Two-electron density-matrix bounds for methyl hydroperoxide (CH₃OOH) with its C–O1–O2–H4 dihedral at 90°, (6e, 6o)

The model geometry is Cs, with these bond lengths in Å: C–O1 1.40; O1–O2 1.43; C–H1, C–H2 1.09; C–H3 1.09; O2–H4 0.97. Angles: O2–O1–C 109°, H3–C–O1 104°, H1–C–O1 111°, H4–O2–O1 102°. Dihedrals: H1–C–O1–O2 61°, O2–O1–C–H3 180°, H4–O2–O1–C 180°. From there the two halves turn rigidly about O1–O2, until the dihedral C–O1–O2–H4 is 90°. H is the Coulomb Hamiltonian of 6 electrons in the 6 natural orbitals of a singlet CASSCF/cc-pVDZ solution, with 10 inner orbitals kept full. This finite model is defined by its integrals in double precision, and its lower bounds say nothing about the continuum.

Orbitals (main atomic weights):
1: σ(C–H2); H2 1s 45%, C 2p 43%
2: σ(O2–H4); O2 2p 65%, H4 1s 29%
3: σ(O1–O2); O2 2p 49%, O1 2p 48%
4: σ*(O1–O2); O1 2p 43%, O2 2p 42%
5: σ*(O2–H4); H4 1s 59%, O2 2p 23%, non-valence 10%
6: σ*(C–H2); H2 1s 52%, C 2p 29%

The determinant Φ with occupations |222000⟩ lies at −189.8125 hartree. E is H's lowest singlet eigenvalue, in millihartree (mEh) from there, and −E will be called the correlation energy. How closely does each positivity condition bound E, and what does it forbid?

Energy bounds are rounded outwards (lower ones down, upper ones up). The gaps and percentages that follow come from the printed numbers, and are rounded down where marked ≥.

⟨H⟩ is linear in the one- and two-electron density matrices (the moments), so its minimum under conditions that every state obeys is a lower bound, here certified in interval arithmetic. The minimizing moments are called the optimum. With annihilators a, occupations n = a†a and their total N, ⟨B†B⟩ ≥ 0 for any linear combination B of monomials aa (D), a†a† (Q) or a†a (G). For aaa (T1) or a†aa (T2), the three-electron terms cancel in ⟨B†B + BB†⟩ ≥ 0. The moments are spin-invariant, and obey the sum rules ⟨X(N − 6)⟩ = ⟨XS_z⟩ = 0 for X = 1 or a†a. So the 6 electrons form 6 singlet and 9 triplet pairs, as do the 6 holes. The 372 distinct moments fill blocks of these sizes.
operators | size
D, Q, spin 0 | 21
D, Q, spin 1 | 15
G, spin 0 | 36
G, spin 1 | 36
T1, spin 1/2 | 70
T1, spin 3/2 | 20
T2, spin 1/2 | 216
T2, spin 3/2 | 90

H couples Φ by V = 237 mEh to a function with occupations |220200⟩ that lies Δ = 1280 above it, so those two alone reach about Δ/2 − √(V² + Δ²/4) = −42. Full CI (175 singlet functions) gives a state Ψ with the leading weights |222000⟩ 0.949, |220200⟩ 0.028, |202020⟩ 0.0091, |022002⟩ 0.0084, |211110⟩ 0.0038, |200220⟩ 0.00040 and occupations 1.982, 1.976, 1.938, 0.062, 0.024, 0.018. Ψ proves E ≤ −89.1836 and is numerically exact, so a lower bound's gap to that is its own slack. Among cheaper upper bounds, CISD (55 functions) gives −86.4, CISDT (120 functions) gives −86.5 and CISDTQ (165 functions) gives −89.163.

In the ladder, Pauli caps each spin orbital at one electron. An eigenvalue is the least value of a condition's mean square over B with coefficients of norm 1, and the last column has those below −10⁻⁵ of the next two conditions, at each optimum.
conditions | E ≥ | gap | gap over −E | seconds | eigenvalues
D | −2709 | 2619.8164 | 2938% | 0.06 | Q −2.0, G −6.0
D+Pauli | −1841 | 1751.8164 | 1964% | 0.08 | Q −1.0, G −2.9
DQ | −214.9 | 125.7164 | 141% | 0.09 | G −0.28, T1 −0.12
DG | −92.49 | 3.3064 | 3.7% | 0.2 | Q −0.019, T1 −0.018
DQG | −91.54 | 2.3564 | 2.6% | 0.2 | T1 −0.0032, T2 −0.0055
DQG+T1 | −89.784 | 0.6004 | 0.67% | 0.4 | T2 −0.0013
DQG+T2 | −89.2638 | 0.0802 | 0.090% | 1.2 | –
DQG+T1+T2 | −89.2637 | 0.0801 | 0.090% | 1.3 | –

D alone lets orbital 1 [σ(C–H2)] hold 2.99 electrons, and Pauli closes 33% of the D gap.

The D+Pauli optimum violates Q, for example on orbital 1 [σ(C–H2)]. For B = a†₁↑a†₁↓, B†B = (1−n₁↑)(1−n₁↓) = 1 − n₁↑ − n₁↓ + n₁↑n₁↓ has the mean 0.009 in Ψ, but −0.994 in that optimum. In all, Q closes 93% of the D+Pauli gap. Imposing this inequality alone gives E ≥ −1195, or 40% of the gain from Q.

The DQ optimum violates G, for example on orbitals 2 [σ(O2–H4)], 3 [σ(O1–O2)], 4 [σ*(O1–O2)] and 5 [σ*(O2–H4)]. Take B₁ = a†₄↑a₃↑, B₂ = a†₃↓a₄↓ and B₃ = a†₂↑a₅↑.
rounded mean of | Ψ | DQ
B₁†B₁ = n₃↑(1−n₄↑) = n₃↑ − n₃↑n₄↑ | 0.969 | 0.952
B₂†B₂ = (1−n₃↓)n₄↓ = n₄↓ − n₃↓n₄↓ | 0.030 | 0.048
B₃†B₃ = (1−n₂↑)n₅↑ = n₅↑ − n₂↑n₅↑ | 0.012 | 0.048
B₁†B₂ = a†₃↑a₄↑a†₃↓a₄↓ = a†₃↑a†₃↓a₄↓a₄↑ | −0.166 | −0.244
B₁†B₃ = a†₃↑a₄↑a†₂↑a₅↑ = −a†₂↑a†₃↑a₅↑a₄↑ | 0.022 | 0.213
B₂†B₃ = a†₄↓a₃↓a†₂↑a₅↑ = −a†₂↑a†₄↓a₅↑a₃↓ | −0.006 | 0.000
For B = B₁ + 2B₂ − 2B₃, the last column gives ⟨B†B⟩ = 0.952 + 4×0.048 + 4×0.048 − 4×0.244 − 4×0.213 − 8×0.000 = −0.492, against 0.433 in Ψ. In all, G closes 98% of the DQ gap. Imposing this 3×3 block alone gives E ≥ −203.3, or 9.4% of the gain from G. All of G on these 4 orbitals gives E ≥ −118.3, or 78% of that gain.

The DG optimum violates Q, for example on orbitals 2 [σ(O2–H4)], 3 [σ(O1–O2)] and 4 [σ*(O1–O2)]. Take B₁ = a†₄↑a†₄↓, B₂ = a†₃↑a†₃↓ and B₃ = a†₂↑a†₂↓.
rounded mean of | Ψ | DG
B₁†B₁ = (1−n₄↑)(1−n₄↓) = 1 − n₄↑ − n₄↓ + n₄↑n₄↓ | 0.967 | 0.967
B₂†B₂ = (1−n₃↑)(1−n₃↓) = 1 − n₃↑ − n₃↓ + n₃↑n₃↓ | 0.029 | 0.030
B₃†B₃ = (1−n₂↑)(1−n₂↓) = 1 − n₂↑ − n₂↓ + n₂↑n₂↓ | 0.010 | 0.011
B₁†B₂ = a₄↓a₄↑a†₃↑a†₃↓ = a†₃↑a†₃↓a₄↓a₄↑ | −0.166 | −0.170
B₁†B₃ = a₄↓a₄↑a†₂↑a†₂↓ = a†₂↑a†₂↓a₄↓a₄↑ | −0.010 | −0.033
B₂†B₃ = a₃↓a₃↑a†₂↑a†₂↓ = a†₂↑a†₂↓a₃↓a₃↑ | 0.002 | −0.007
For B = B₁ + 4B₂ + 3B₃, the last column gives ⟨B†B⟩ = 0.967 + 16×0.030 + 9×0.011 − 8×0.170 − 6×0.033 − 24×0.007 = −0.180, against 0.181 in Ψ. In all, Q closes 29% of the DG gap. Imposing this 3×3 block alone gives E ≥ −91.95, or 57% of the gain from Q. All of Q on these 3 orbitals gives E ≥ −91.92, or 60% of that gain.

The DQG optimum violates T1, for example on orbitals 2 [σ(O2–H4)], 3 [σ(O1–O2)], 4 [σ*(O1–O2)] and 5 [σ*(O2–H4)]. Take B₁ = a₅↓a₅↑a₃↑ and B₂ = a₅↑a₄↓a₂↑ (braces are anticommutators).
rounded mean of | Ψ | DQG
{B₁†, B₁} = n₃↑n₅↑n₅↓ + (1−n₃↑)(1−n₅↑)(1−n₅↓) = 1 − n₃↑ − n₅↑ − n₅↓ + n₃↑n₅↑ + n₃↑n₅↓ + n₅↑n₅↓ | 0.0376 | 0.0364
{B₂†, B₂} = n₂↑n₄↓n₅↑ + (1−n₂↑)(1−n₄↓)(1−n₅↑) | 0.0005 | −0.0003
{B₁†, B₂} = −[n₅↑ + (1−n₅↑)]a†₃↑a†₅↓a₄↓a₂↑ = −a†₃↑a†₅↓a₄↓a₂↑ | −0.0036 | −0.0063
The last column's −0.0003 for B₂ is already impossible, and the cross term makes it worse. For B = B₁ + 4B₂, ⟨B†B + BB†⟩ = 0.0364 − 16×0.0003 − 8×0.0063 = −0.0188, against 0.0168 in Ψ. In all, T1 closes 75% of the DQG gap. Imposing this 2×2 block alone gives E ≥ −91.37, or 9.7% of the gain from T1. All of T1 on these 4 orbitals gives E ≥ −90.117, or 81% of that gain.

The DQG optimum violates T2, for example on orbitals 2 [σ(O2–H4)], 3 [σ(O1–O2)], 4 [σ*(O1–O2)] and 5 [σ*(O2–H4)]. Take B₁ = a†₂↓a₄↓a₂↑ and B₂ = a†₃↑a₅↑a₂↑.
rounded mean of | Ψ | DQG
{B₁†, B₁} = n₂↑(1−n₂↓)n₄↓ + (1−n₂↑)n₂↓(1−n₄↓) = n₂↓ − n₂↑n₂↓ + n₂↑n₄↓ − n₂↓n₄↓ | 0.0015 | 0.0005
{B₂†, B₂} = n₂↑(1−n₃↑)n₅↑ + (1−n₂↑)n₃↑(1−n₅↑) | 0.0007 | −0.0002
{B₁†, B₂} = −[n₂↑ + (1−n₂↑)]a†₃↑a†₄↓a₅↑a₂↓ = −a†₃↑a†₄↓a₅↑a₂↓ | 0.0003 | 0.0015
The last column's −0.0002 for B₂ is already impossible, and the cross term makes it worse. For B = B₁ − B₂, ⟨B†B + BB†⟩ = 0.0005 − 0.0002 − 2×0.0015 = −0.0027, against 0.0016 in Ψ. In all, T2 closes 97% of the DQG gap. Imposing this 2×2 block alone gives E ≥ −91.41, or 5.7% of the gain from T2. All of T2 on these 4 orbitals gives E ≥ −90.008, or 67% of that gain.

T2 closes 87% of the DQG+T1 gap. Its eigenvalue −0.0013 at that optimum belongs to B = 0.49 n₄↑a₃↑ + 0.39 a†₃↓a₄↓a₃↑ + 0.38 n₄↓a₃↑ − 0.29 n₃↓a₃↑ − 0.25 n₄↓a₄↑ + …

The optima's moments, here and above, are uncertified. In this selection, n with no arrow counts both spins.
rounded mean of | Ψ | DQG+T1+T2 | DQG+T1 | DQG | DQ
n₁ | 1.982 | 1.982 | 1.982 | 1.982 | 1.956
n₂ | 1.976 | 1.976 | 1.976 | 1.974 | 1.905
n₃ | 1.938 | 1.938 | 1.938 | 1.936 | 1.904
n₄ | 0.062 | 0.062 | 0.062 | 0.064 | 0.096
n₅ | 0.024 | 0.024 | 0.024 | 0.026 | 0.095
n₆ | 0.018 | 0.018 | 0.018 | 0.018 | 0.044
a†₄↑a†₄↓a₃↓a₃↑ | −0.166 | −0.166 | −0.167 | −0.170 | −0.244
a†₅↑a†₅↓a₂↓a₂↑ | −0.097 | −0.097 | −0.098 | −0.101 | −0.206
a†₆↑a†₆↓a₁↓a₁↑ | −0.093 | −0.093 | −0.093 | −0.093 | −0.140

So −89.2637 ≤ E ≤ −89.1836. CISD provably holds at least 86.4/91.54 ≥ 94.3% of the correlation energy by DQG, and 86.4/89.2637 ≥ 96.7% by DQG+T1+T2.